27 particles with the inverse-cube repulsion 1/r³ in a periodic 2D cell

27 identical classical particles lie in a periodic cell of area 27, which is a 1 : √2 rectangle. They and their images interact by v(r) = 1/r³. Enclose e₀, the least value of the energy per particle e.

Bounds, including those on the frustration, are rounded outwards (lower ones down, upper ones up). Gaps come from the printed bounds.

The edges are 4.369, 6.179, and the wave exp(2πik·x) with indices (n₁ n₂) has k² = q/38.184, where q = 2n₁² + n₂². Take Ewald's split v = s + w with s = ∫ exp(−τr²) τ^(1/2) dτ/Γ(3/2) over τ > π, and let a hat denote the Fourier transform. Then e = b + ½ Σ s(r) + ½ Σ m ŵ(k). The first sum is over a particle's partners and images, averaged over particles, and the second over k ≠ 0, with m = |Σ exp(2πik·x)|²/729. The constant is b = [ŵ(0) − w(0)]/2 = 4.18879. Both sums are nonnegative, so e₀ ≥ 4.188.

A Bravais lattice fits if its reciprocal basis has integer indices with determinant ±27. The best found are:
basis | q | first three r (partners) | ½ Σ s | ½ Σ m ŵ | e, at most
(1 6) (4 −3) | 38, 41 | 0.998 (2), 1.036 (2), 1.243 (2) | 0.18423 | 0.11765 | 4.4907
(3 4) (3 −5) | 34, 43 | 0.944 (2), 1.061 (2), 1.383 (2) | 0.22064 | 0.13623 | 4.5457
(4 1) (1 7) | 33, 51 | 0.93 (2), 1.156 (2), 1.189 (2) | 0.2213 | 0.1357 | 4.5458
(3 −3) (4 5) | 27, 57 | 0.841 (2), 1.222 (2), 1.315 (2) | 0.3850 | 0.2133 | 4.788
The best of 304 numerical descents is lower by 0.0054. A particle's nearest partners average 1.78 at 0.98–1.03, 2.3 at 1.04–1.08, 0.74 at 1.10–1.13, 0.37 at 1.16–1.17, 0.22 at 1.20 and 0.15 at 1.23, and its verified energy gives e₀ ≤ 4.4853.

Following Delsarte and Yudin, move a function g(x) = Σ g_k cos(2πk·x)/27 from the first sum to the second. Both stay nonnegative if g lies below s summed over images and g_k ≥ −ŵ(k), and the bound rises by [g₀ − g(0)]/2. Linear programs find g, and Taylor bounds on boxes prove the inequality. Gaps are relative to the 0.297 between b and the upper bound. Unused waves have g_k = 0, so their ½ Σ m ŵ is dropped, which is listed for the best trial on the same scale. The relaxed (dual) optimum can give an unused wave an impossible m ≤ −0.002, and the first with k² < 5.5 is named.
q up to | waves | lower bound | gap | dropped | violated | seconds
12 | 30 | 4.239 | 83% | 39% | m(0 4) = −0.18 | 0.1
25 | 56 | 4.309 | 59% | 38% | m(1 5) = −0.18 | 0.2
41 | 92 | 4.354 | 44% | 23% | m(3 6) = −0.040 | 0.3
83 | 190 | 4.4506 | 12% | under 0.1% | m(5 6) = −0.14 | 0.5
128 | 278 | 4.4534 | 11% | under 0.1% | m(8 2) = −0.11 | 1.3
192 | 420 | 4.4537 | 11% | under 0.1% | m(6 11) = −0.055 | 1.4
So 4.4537 ≤ e₀ ≤ 4.4853.

Some waves of the best certificate, with m averaged over those related by symmetry (uncertified; 0 means zero within the solvers' tolerance):
indices | number | q | k | ŵ | ŵ + g_k | m, relaxed | m, trial
(0 1) | 2 | 1 | 0.162 | 7.20 | 7.81 | 0 | 0.0001
(1 0) | 2 | 2 | 0.229 | 5.54 | 6.09 | 0 | 8×10⁻⁷
(1 1) | 4 | 3 | 0.280 | 4.48 | 4.95 | 0 | 0.0001
(2 3) | 4 | 17 | 0.667 | 0.616 | 0.561 | 0 | 0.0016
(4 0) | 2 | 32 | 0.915 | 0.117 | 0.016 | 0 | 0.00077
(2 5) | 4 | 33 | 0.930 | 0.106 | 0.018 | 0 | 0.048
(4 1) | 4 | 33 | 0.930 | 0.106 | 0.013 | 0 | 0.0034
(3 4) | 4 | 34 | 0.944 | 0.0951 | 0.014 | 0 | 0.028
(0 6) | 2 | 36 | 0.971 | 0.0773 | 0 | 0.093 | 0.00040
(4 2) | 4 | 36 | 0.971 | 0.0773 | 0.0051 | 0 | 0.12
(1 6) | 4 | 38 | 0.998 | 0.0630 | 0 | 0.045 | 0.0047
(4 3) | 4 | 41 | 1.036 | 0.0465 | 0 | 0.48 | 0.048
(3 5) | 4 | 43 | 1.061 | 0.0380 | 0 | 0.11 | 0.50
(2 6) | 4 | 44 | 1.073 | 0.0344 | 0 | 0.13 | 0.22
(4 4) | 4 | 48 | 1.121 | 0.0231 | 0 | 0.28 | 0.00097
(0 7) | 2 | 49 | 1.133 | 0.0210 | 0 | 0.62 | 0.00059
(5 0) | 2 | 50 | 1.144 | 0.0190 | 0 | 0.13 | 0.13
(1 7) | 4 | 51 | 1.156 | 0.0172 | 0.0014 | 0 | 0.14
(5 1) | 4 | 51 | 1.156 | 0.0172 | 0 | 0.055 | 0.23
(3 6) | 4 | 54 | 1.189 | 0.0129 | 0.0089 | 0 | 0.0025
(5 2) | 4 | 54 | 1.189 | 0.0129 | 0.0038 | 0 | 5×10⁻⁶
Over all waves, and from unrounded values, the trial's ½ Σ (ŵ + g_k) m is 61% of the gap, with 6% from (2 3), and its pairs' s − g is the rest.

The infinite triangular crystal has e = 4.4464. This cell provably frustrates it, by between 0.0073 and 0.039 per particle.